Random isotopes in a harmonic sodalite net: the zero-point energy

Atoms of mass 1 on the infinite sodalite net (the corners and edges of space-filling truncated octahedra) have one displacement x each. A site has 4 neighbours. A bond costs ½K(x_i − x_j)², with K = 1. Independently, with probability 1/3, each atom has its mass multiplied by 3.
Bound the quantum ground-state energy per atom, e, with ħ = 1.

Bounds and ranges, including those in percent, are rounded outwards (lower ends down, upper ends up). Gaps and other percentages come from the printed bounds.

Let ξ = 1 or 1/3 be the factor on an atom's inverse mass, so that ξ_k = ⟨ξᵏ⟩ = 7/9, 19/27, 55/81, 163/243, 487/729. With D the force-constant matrix in mass-weighted coordinates, e = ½ tr √D per atom. This is 0.96050 to 0.96058 if every ξ = 1, and 0.55454 to 0.55459 if every ξ = 1/3. It is jointly concave in the ξ's and, as a trace norm, jointly convex in their square roots. By Jensen's inequality, the uniform crystal with ξ = 7/9 gives e ≤ 0.8472, and that with ξ = 0.738 ≤ ⟨√ξ⟩² gives e ≥ 0.8251. The latter is also the energy of two pure domains, up to rounding.

At most μ₀ = 1 mode per atom can have ω > 0. The moments μ_k = tr Dᵏ per atom are sums over closed walks on the atoms. Staying has the weight 4/m, and stepping along a bond −K/m. Using one atom j times brings a factor ξ_j:
μ₁ = 4ξ₁ = 28/9
μ₂ = 16ξ₂ + 4ξ₁² = 1108/81
μ₃ = 64ξ₃ + 48ξ₁ξ₂ = 5648/81
μ₄ = 256ξ₄ + 256ξ₁ξ₃ + 132ξ₂² + 24ξ₁²ξ₂ + 4ξ₁⁴ = 2519200/6561
μ₅ = 1024ξ₅ + 1280ξ₁ξ₄ + 1360ξ₂ξ₃ + 240ξ₁²ξ₃ + 240ξ₁ξ₂² + 80ξ₁³ξ₂ ≈ 2219.219

Now 2e sums ω over the modes, and μ_k sums ω²ᵏ. By Hölder's inequality, e ≤ ½√(μ₀μ₁) ≤ 0.8820 and e ≥ ½√(μ₁³/μ₂) ≥ 0.7418. Polynomials that are nonnegative for ω ≥ 0 and have no odd power beyond ω, summed over the modes, do better:
(ω − 1)²(ω − 2.5)²(ω² + 7ω + 14.75) = ω⁶ − 17ω⁴ + 138.1875ω² − 214.375ω + 92.1875 ≥ 0, so 428.75e ≤ 92.1875μ₀ + 138.1875μ₁ − 17μ₂ + μ₃, or e ≤ 0.8380.
ω(ω − 1.5)²(ω − 2.5)²(316ω³ + 2528ω² + 7201ω + 7680) = 316ω⁸ − 5597ω⁶ + 36387.25ω⁴ − 129135.9375ω² + 108000ω ≥ 0, so 216000e ≥ 129135.9375μ₁ − 36387.25μ₂ + 5597μ₃ − 316μ₄, or e ≥ 0.8007.

Such polynomials with n double roots need the moments up to μ_2n, and the best roots are Gauss nodes. The moments are exact, from an expansion in the fluctuations of ξ with the listed number of terms.
n | μ_2n/μ_(2n−1) | terms | e ≥ | e ≤ | gap/upper bound | seconds from n − 1 to n
2 | 5.51 | 111 | 0.801 | 0.835 | 4.1% | 0.002
3 | 5.98 | 669 | 0.8177 | 0.8287 | 1.3% | 0.004
4 | 6.26 | 3778 | 0.8225 | 0.8273 | 0.58% | 0.01
5 | 6.44 | 20668 | 0.82445 | 0.82682 | 0.29% | 0.05
6 | 6.57 | 111479 | 0.82532 | 0.82662 | 0.16% | 0.3
8 | 6.74 | 3160745 | 0.82597 | 0.82648 | 0.062% | 16
In all, 0.82597 ≤ e ≤ 0.82648.

The random mixture lies 0.08% to 0.16% above two pure domains, so zero-point motion strictly favours demixing. At other probabilities, with n = 7 or the domains for the lower bound:
probability | μ₁ | μ₂ | e ≥ | e ≤ | excess over domains
0.1 | 56/15 | 4064/225 | 0.91998 | 0.92054 | at most 0.070%
0.25 | 10/3 | 137/9 | 0.85947 | 0.86018 | 0.04% to 0.14%
0.5 | 8/3 | 32/3 | 0.75811 | 0.75901 | 0.06% to 0.20%
0.75 | 2 | 19/3 | 0.65622 | 0.65719 | 0.02% to 0.18%
0.9 | 1.6 | 3.84 | 0.59513 (domains) | 0.59579 | at most 0.11%